Beyond T2 with three-electron density matrices: SiNO⁻ with Si–N at 1.9 Å, (10e, 8o)

The model geometry is linear, with these bond lengths in Å: N–O 1.22; Si–N 1.61. From there Si–N is set to 1.9 Å, the pieces moving rigidly. H is the Coulomb Hamiltonian of 10 electrons in the 8 natural orbitals of a ¹A₁ CASSCF/cc-pVDZ solution, with 10 inner orbitals (8 a₁, 1 b₁, 1 b₂) kept full. This finite model is defined by its integrals in double precision, and its lower bounds say nothing about the continuum.

Orbitals (C2v labels; main atomic weights):
1 (a₁): σ(Si–N); N 2s 42%, N 2p 27%, Si 3p 26%
2 (b₁), 3 (b₂): π(N–O); O 2p 65%, N 2p 34%
4 (b₁), 5 (b₂): mixed π; Si 3p 53%, N 2p 27%
6 (b₁), 7 (b₂): π*(N–O, Si–N); Si 3p 45%, N 2p 38%
8 (a₁): σ*(Si–N); Si 3p 63%, N 2s 13%, non-valence 10%

The determinant Φ with occupations |22222000⟩ lies at −418.0788 hartree. E is H's lowest singlet eigenvalue, in millihartree (mEh) from there, and −E will be called the correlation energy. How much of the gap that the two-electron conditions leave do the four three-electron conditions close, and which of them matter?

Energy bounds are rounded outwards (lower ones down, upper ones up). The gaps and percentages that follow come from the printed numbers, except the last sentence's shares, which are rounded to add up to 100%.

⟨H⟩ is linear in the one- and two-electron density matrices (the moments), so its minimum under conditions that every state obeys is a lower bound, here certified in interval arithmetic. The minimizing moments are called the optimum. With annihilators a, occupations n = a†a and their total N, ⟨B†B⟩ ≥ 0 for any linear combination B of monomials aa (D), a†a† (Q) or a†a (G). For aaa (T1) or a†aa (T2), the three-electron terms cancel in ⟨B†B + BB†⟩ ≥ 0. The moments are spin-invariant, and obey the sum rules ⟨X(N − 10)⟩ = ⟨XS_z⟩ = 0 for X = 1 or a†a.

Full CI (326 ¹A₁ functions) gives a state Ψ with the leading weights |22222000⟩ 0.818, |22211110⟩ 0.042, |22202200⟩ 0.039, |22220020⟩ 0.039, |21122110⟩ 0.012, |22200220⟩ 0.0077. Ψ proves E ≤ −168.050 and is numerically exact, so a lower bound's gap to that is its own slack. With two-electron moments alone:
conditions | E ≥ | gap | gap over −E | seconds
DQG | −182.99 | 14.94 | 8.9% | 0.2
DQG+T1 | −179.55 | 11.50 | 6.8% | 0.4
DQG+T1+T2 | −170.81 | 2.76 | 1.6% | 1.9

T1 and T2 each ask only that a sum of two squares be positive. With three-electron moments as further unknowns, each square can be held positive alone: ⟨B†B⟩ ≥ 0 for B of type aaa (D3) and a†a†a† (Q3), which add up to T1, and a†aa (E3) and a†a†a (F3), which add up to T2. The sum rules, now also with X = a†a†aa, tie the 120 electron triples to the 45 pairs. The unknowns grow from 337 to 4,431, and the new conditions are matrices of these sizes, by spatial symmetry.
operators | a₁ | a₂ | b₁ | b₂
D3, Q3, spin 1/2 | 38 | 36 | 47 | 47
D3, Q3, spin 3/2 | 12 | 18 | 13 | 13
E3, F3, spin 1/2 | 116 | 108 | 144 | 144
E3, F3, spin 3/2 | 50 | 54 | 60 | 60

Each line below adds some of them to DQG+T1+T2. An eigenvalue is the least value of a condition's mean square over B with coefficients of norm 1, and the last column has those below −10⁻⁵ of the conditions left out, at the optimum found. That optimum is uncertified. Its three-electron moments do not enter ⟨H⟩ and need not be unique, so one violated inequality can sometimes be mended at no cost, even where the whole condition cannot.
added | E ≥ | gap over −E | share of the DQG+T1+T2 gap closed | seconds | eigenvalues
D3 and Q3 | −170.80 | 1.6% | 0.4% | 54 | E3 −0.019, F3 −0.022
E3 | −169.896 | 1.1% | 33% | 56 | Q3 −0.0046, F3 −0.0078
F3 | −168.509 | 0.27% | 83% | 53 | D3 −0.00027, Q3 −0.00047, E3 −0.0015
E3 and F3 | −168.410 | 0.21% | 87% | 61 | Q3 −0.00045
all four | −168.297 | 0.15% | 91% | 63 | –

With D3 and Q3, the optimum violates F3, for example on orbitals 1 [σ(Si–N)], 2 [π(N–O)], 4 [mixed π], 6, 7 [π*(N–O, Si–N)] and 8 [σ*(Si–N)]. Take B₁ = a†₄↑a†₇↑a₁↑, B₂ = a†₆↑a†₇↑a₈↑ and B₃ = a†₁↓a†₂↑a₇↓.
rounded mean of | Ψ | optimum
B₁†B₁ = n₁↑(1−n₄↑)(1−n₇↑) = n₁↑ − n₁↑n₄↑ − n₁↑n₇↑ + n₁↑n₄↑n₇↑ | 0.0563 | 0.0598
B₂†B₂ = (1−n₆↑)(1−n₇↑)n₈↑ | 0.0092 | 0.0096
B₃†B₃ = (1−n₁↓)(1−n₂↑)n₇↓ | 0.0002 | 0.0001
B₁†B₂ = (1−n₇↑)a†₁↑a†₆↑a₈↑a₄↑ | 0.0156 | 0.0180
B₁†B₃ = a†₁↑a₇↑a₄↑a†₁↓a†₂↑a₇↓ = a†₁↑a†₁↓a†₂↑a₇↓a₇↑a₄↑ | −0.0001 | −0.0016
B₂†B₃ = a†₈↑a₇↑a₆↑a†₁↓a†₂↑a₇↓ = a†₁↓a†₂↑a†₈↑a₇↓a₇↑a₆↑ | −0.0001 | 0.0018
For B = B₁ − 2B₂ + 4B₃, the last column gives ⟨B†B⟩ = 0.0598 + 4×0.0096 + 16×0.0001 − 4×0.0180 − 8×0.0016 − 16×0.0018 = −0.0138, against 0.0347 in Ψ. T2 lets this pass, because the optimum's ⟨BB†⟩ is about 14, which makes up for it. Imposing this 3×3 block alone gains next to nothing.

With E3, the optimum violates F3, for example on orbitals 2 [π(N–O)], 5 [mixed π] and 7 [π*(N–O, Si–N)]. Take B₁ = a†₂↑a†₇↑a₅↓, B₂ = a†₂↑a†₅↑a₇↓ and B₃ = a†₂↑a†₅↑a₅↓.
rounded mean of | Ψ | optimum
B₁†B₁ = (1−n₂↑)n₅↓(1−n₇↑) = n₅↓ − n₂↑n₅↓ − n₅↓n₇↑ + n₂↑n₅↓n₇↑ | 0.0091 | 0.0092
B₂†B₂ = (1−n₂↑)(1−n₅↑)n₇↓ | 0.0008 | 0.0011
B₃†B₃ = (1−n₂↑)(1−n₅↑)n₅↓ | 0.0013 | 0.0005
B₁†B₂ = −(1−n₂↑)a†₅↑a†₅↓a₇↓a₇↑ | 0.0007 | 0.0018
B₁†B₃ = −(1−n₂↑)n₅↓a†₅↑a₇↑ | −0.0029 | −0.0025
B₂†B₃ = (1−n₂↑)(1−n₅↑)a†₇↓a₅↓ | −0.0001 | 0.0005
For B = B₁ − B₂ + 2B₃, the last column gives ⟨B†B⟩ = 0.0092 + 0.0011 + 4×0.0005 − 2×0.0018 − 4×0.0025 − 4×0.0005 = −0.0033, against 0.0025 in Ψ. T2 lets this pass, because the optimum's ⟨BB†⟩ is about 0.62, which makes up for it. Imposing this 3×3 block alone gives E ≥ −169.892, closing 0.2% of the gap of that rung.

The optima can be compared with Ψ. In this selection, n with no arrow counts both spins, and S is an orbital's spin.
rounded mean of | Ψ | all four | DQG+T1+T2 | DQG
n₁ | 1.971 | 1.971 | 1.970 | 1.965
n₂, n₃ | 1.969 | 1.969 | 1.967 | 1.965
n₄, n₅ | 1.846 | 1.845 | 1.835 | 1.815
n₆, n₇ | 0.186 | 0.187 | 0.198 | 0.220
n₈ | 0.028 | 0.029 | 0.029 | 0.034
a†₆↑a†₆↓a₄↓a₄↑ | −0.200 | −0.200 | −0.203 | −0.220
a†₆↑a†₆↓a₂↓a₂↑ | −0.061 | −0.061 | −0.062 | −0.065
a†₈↑a†₈↓a₁↓a₁↑ | −0.061 | −0.061 | −0.062 | −0.073
S₄·S₆ | −0.027 | −0.027 | −0.027 | −0.029
S₆·S₇ | −0.021 | −0.021 | −0.023 | −0.037

So −168.297 ≤ E ≤ −168.050. The three-electron conditions divide the gap by about 2.76/0.247 = 11, for 33 times the run time. What is left is the sum of the certificate's squares in Ψ. In the one found, before rounding, F3 holds 65%, Q3 holds 24% and E3 holds 11%.